Bound states of a waveguide junction with four leads

· ↑ · A · ↑
← B C D E F
· G H · I ·
J K · · · ·
↓ · · · · ·

A to K are unit squares. Each arrow continues its row or column to infinity. With hard walls, bound the eigenvalues λₙ of −∇² below the continuum.

Bounds are rounded outwards (lower ones down, upper ones up). Gaps and binding energies come from the printed numbers.

The leads are 1 wide, so the continuum's edge is π² = 9.869604. Hersch's method gives each shared border its own number p, and adds p∫ψ² over that border to the energy on one side and −p∫ψ² on the other, which changes nothing in total. Each piece then separates into intervals with these Robin coefficients at their ends (∞ at walls), and λ₁ is at least the lowest piece's level. The table gives each interval's two coefficients and its ground state, with rounded constants and coordinates measured within the piece, and adds up the exact levels, each rounded down.

piece | x ends: ground state | y ends: ground state | level ≥
A | (∞, ∞): sin(πx) | (−2.5, ∞): sinh(2.46(1−y)) | 9.86 − 6.08 = 3.78
B | (2.52, 0.3): sin(1.31x + 0.48) | (0.3, 2.52): sin(1.31(1−y) + 0.48) | 1.72 + 1.72 = 3.44
C | (−0.3, 1.4): sin(0.702(1−x) + 0.46) | (0.3, ∞): sin(1.74(1−y)) | 0.49 + 3.03 = 3.52
D | (−1.4, 1.4): exp(−1.4x) | (∞, 2.5): sin(2.38y) | −1.96 + 5.66 = 3.70
E | (−1.4, 1.6): sinh(1.39(1−x) + 1.3) | (2.5, ∞): sin(2.38(1−y)) | −1.93 + 5.66 = 3.73
F | (−1.6, ∞): sinh(1.43(1−x)) | (∞, 2.52): sin(2.38y) | −2.04 + 5.68 = 3.64
G | (∞, 0.3): sin(1.74x) | (1.4, −0.3): sin(0.702y + 0.46) | 3.03 + 0.49 = 3.52
H | (−0.3, ∞): sin(1.35(1−x)) | (∞, −0.3): sin(1.35y) | 1.82 + 1.82 = 3.64
I | (∞, ∞): sin(πx) | (∞, −2.5): sinh(2.46y) | 9.86 − 6.08 = 3.78
J | (∞, −1.6): sinh(1.43x) | (2.52, ∞): sin(2.38(1−y)) | −2.04 + 5.68 = 3.64
K | (1.6, ∞): sin(2.20(1−x)) | (∞, −1.4): sinh(1.14y) | 4.83 − 1.31 = 3.52

The leads at B, F and J, with p = −2.52, have π² − 2.52² ≥ 3.51. So λ₁ ≥ 3.44.

Cutting off a lead 1.5 widths down with a Robin wall of coefficient κ leaves a tail that costs at least its threshold minus κ². So λₙ is at least the smaller of that and the cut region's n-th level, which finite elements bound by Lehmann–Goerisch. The same functions, with tails that decay at the rate κ, give upper bounds. Binding is the edge minus the upper bound.

n | κ | lower | upper | binding/edge | gap/binding
1 | 2.422 | 3.99768 | 3.99773 | 59.5% | 0.00085%
2 | 1.658 | 7.11942 | 7.11985 | 27.9% | 0.016%
3 | 1.341 | 8.06885 | 8.06927 | 18.2% | 0.023%
4 | 1.224 | 8.36851 | 8.36918 | 15.2% | 0.045%
5 | 0.8787 | 9.09690 | 9.09726 | 7.83% | 0.047%

Neumann cuts at the arrows' tails leave level 6 at or above 9.976, so exactly five levels lie below the edge. The maps give the trial probabilities in percent (uncertified), with the sign of ψ, or ± where both signs matter.

n = 1, with 2% in the leads:
 ·  ·  · <1  ·  ·
 · 32 23  1 <1 <1
 · 23 18  · <1  ·
<1  1  ·  ·  ·  ·

n = 2, with 2% in the leads:
  ·   ·   ·  +5   ·   ·
  ·  −2  +5 +34 +37  +8
  ·  −1  <1   ·  +6   ·
 <1  <1   ·   ·   ·   ·

n = 3, with 18% in the leads:
  ·   ·   ·  <1   ·   ·
  · +26  ±1  <1  <1  <1
  · −16  −7   ·  <1   ·
−12 −20   ·   ·   ·   ·

n = 4, with 11% in the leads:
  ·   ·   ·  +2   ·   ·
  ·  −9 +16  +8 −14 −11
  ·  −5  +5   ·  −3   ·
 −7  −9   ·   ·   ·   ·

n = 5, with 22% in the leads:
  ·   ·   ·  +4   ·   ·
  ·  +6  ±2 +15  ±5 −11
  ·  −4  −6   ·  −1   ·
+17  +7   ·   ·   ·   ·